The saturation field of a Heisenberg magnet on an open chain of five sites

Site i has spin sᵢ and spin vector Sᵢ (ħ = 1). When −BΣᵢ Sᵢᶻ is added, the fully polarized state is a ground state exactly when B ≥ B*. Enclose B* for
  (a) H = 3S₁·S₂ + 2S₂·S₃ + 2S₃·S₄ + 3S₄·S₅, with all spins 1/2
  (b) H = 3S₁·S₂ + S₂·S₃ + 2S₃·S₄ + 3S₄·S₅, with all spins 1/2
  (c) H = 3S₁·S₂ + 2S₂·S₃ + 2S₃·S₄ + 3S₄·S₅, with all spins 3/2
  (d) H = S₁·S₂ + S₂·S₃ + S₃·S₄ + S₄·S₅, with all spins 3/2

Bounds are rounded outwards (lower ones down, upper ones up). Percentages come from the rounded numbers as printed.

(a) Put nᵢ = sᵢ − Sᵢᶻ ≥ 0 and let J be the couplings. Counted from the polarized state, the energy is Σ Jnᵢnⱼ + Σ (B − Σⱼ Jsⱼ)nᵢ plus the transverse exchange. With |A|² = A†A, that exchange is the cross part of W/2, where
  W = (1/22)|11S₁⁺ + 6S₂⁺|² + (1/22)|6S₄⁺ + 11S₅⁺|² + (1/902)|41S₂⁺ + 44S₃⁺|² + (1/902)|44S₃⁺ + 41S₄⁺|² + (17/82)|S₃⁺|².
The rest of W is Σ κᵢSᵢ⁻Sᵢ⁺, and Sᵢ⁻Sᵢ⁺ = nᵢ(2sᵢ + 1 − nᵢ) ≤ 2sᵢnᵢ. Both W and Σ Jnᵢnⱼ are nonnegative and can be dropped. So no number of flips lowers the energy once B ≥ Σⱼ Jsⱼ + κᵢsᵢ at every site:
site | Σⱼ Jsⱼ | κᵢ | field
1 | 3/2 | 11/2 | 17/4
2 | 5/2 | 18/11 + 41/22 = 7/2 | 17/4
3 | 2 | 88/41 + 88/41 + 17/82 = 9/2 | 17/4
4 | 5/2 | 18/11 + 41/22 = 7/2 | 17/4
5 | 3/2 | 11/2 | 17/4
So B* ≤ 17/4.

One magnon, made by Σ uᵢSᵢ⁻, lowers the energy if B < Σ Jsᵢsⱼ(uᵢ − uⱼ)²/Σ sᵢuᵢ². With u = (−1, 2, −2, 2, −1),
  B* ≥ [(3/2)·3² + 4²]/[1² + (3/2)·2²] = 59/14 ≥ 4.2142.

Hence 4.2142 ≤ B* ≤ 4.25, a gap of 0.85% of the lower bound. Numerically (uncertified) B* ≈ 4.2247, so the upper bound has 71% of the slack.

(b) Now
  W = (1/5)|5S₁⁺ + 3S₂⁺|² + (1/5)|3S₄⁺ + 5S₅⁺|² + (2/15)|5S₃⁺ + 3S₄⁺|² + (1/15)|3S₂⁺ + 5S₃⁺|² + (8/5)|S₂⁺|².
It is enough that B reach these fields:
site | Σⱼ Jsⱼ | κᵢ | field
1 | 3/2 | 5 | 4
2 | 2 | 9/5 + 3/5 + 8/5 = 4 | 4
3 | 3/2 | 10/3 + 5/3 = 5 | 4
4 | 5/2 | 9/5 + 6/5 = 3 | 4
5 | 3/2 | 5 | 4
So B* ≤ 4.

With u = (−1, 2, −3, 6, −4),
  B* ≥ [(3/4)·3² + (1/4)·5² + (1/2)·9² + (3/4)·10²]/[(1/2)·1² + (1/2)·2² + (1/2)·3² + (1/2)·6² + (1/2)·4²] = 257/66 ≥ 3.8939.

Hence 3.8939 ≤ B* ≤ 4, a gap of 2.7% of the lower bound. Numerically B* ≈ 3.9028, so the upper bound has 92% of the slack.

(c) Now
  W = (1/22)|11S₁⁺ + 6S₂⁺|² + (1/22)|6S₄⁺ + 11S₅⁺|² + (1/902)|41S₂⁺ + 44S₃⁺|² + (1/902)|44S₃⁺ + 41S₄⁺|² + (17/82)|S₃⁺|².
It is enough that B reach these fields:
site | Σⱼ Jsⱼ | κᵢ | field
1 | 9/2 | 11/2 | 51/4
2 | 15/2 | 18/11 + 41/22 = 7/2 | 51/4
3 | 6 | 88/41 + 88/41 + 17/82 = 9/2 | 51/4
4 | 15/2 | 18/11 + 41/22 = 7/2 | 51/4
5 | 9/2 | 11/2 | 51/4
So B* ≤ 51/4.

With u = (−4, 7, −6, 7, −4),
  B* ≥ [(27/2)·11² + 9·13²]/[3·4² + 3·7² + (3/2)·6²] = 2103/166 ≥ 12.6686.

Hence 12.6686 ≤ B* ≤ 12.75, a gap of 0.64% of the lower bound. Numerically B* ≈ 12.6742, so the upper bound has 93% of the slack.

(d) Now
  W = (1/24)|8S₁⁺ + 3S₂⁺|² + (1/24)|3S₄⁺ + 8S₅⁺|² + (1/744)|31S₂⁺ + 24S₃⁺|² + (1/744)|24S₃⁺ + 31S₄⁺|² + (11/93)|S₃⁺|².
It is enough that B reach these fields:
site | Σⱼ Jsⱼ | κᵢ | field
1 | 3/2 | 8/3 | 11/2
2 | 3 | 3/8 + 31/24 = 5/3 | 11/2
3 | 3 | 24/31 + 24/31 + 11/93 = 5/3 | 11/2
4 | 3 | 3/8 + 31/24 = 5/3 | 11/2
5 | 3/2 | 8/3 | 11/2
So B* ≤ 11/2.

With u = (1, −3, 4, −3, 1),
  B* ≥ [(9/2)·4² + (9/2)·7²]/[3·1² + 3·3² + (3/2)·4²] = 65/12 ≥ 5.4166.

Hence 5.4166 ≤ B* ≤ 5.5, a gap of 1.5% of the lower bound. Numerically B* ≈ 5.4271, so the upper bound has 87% of the slack.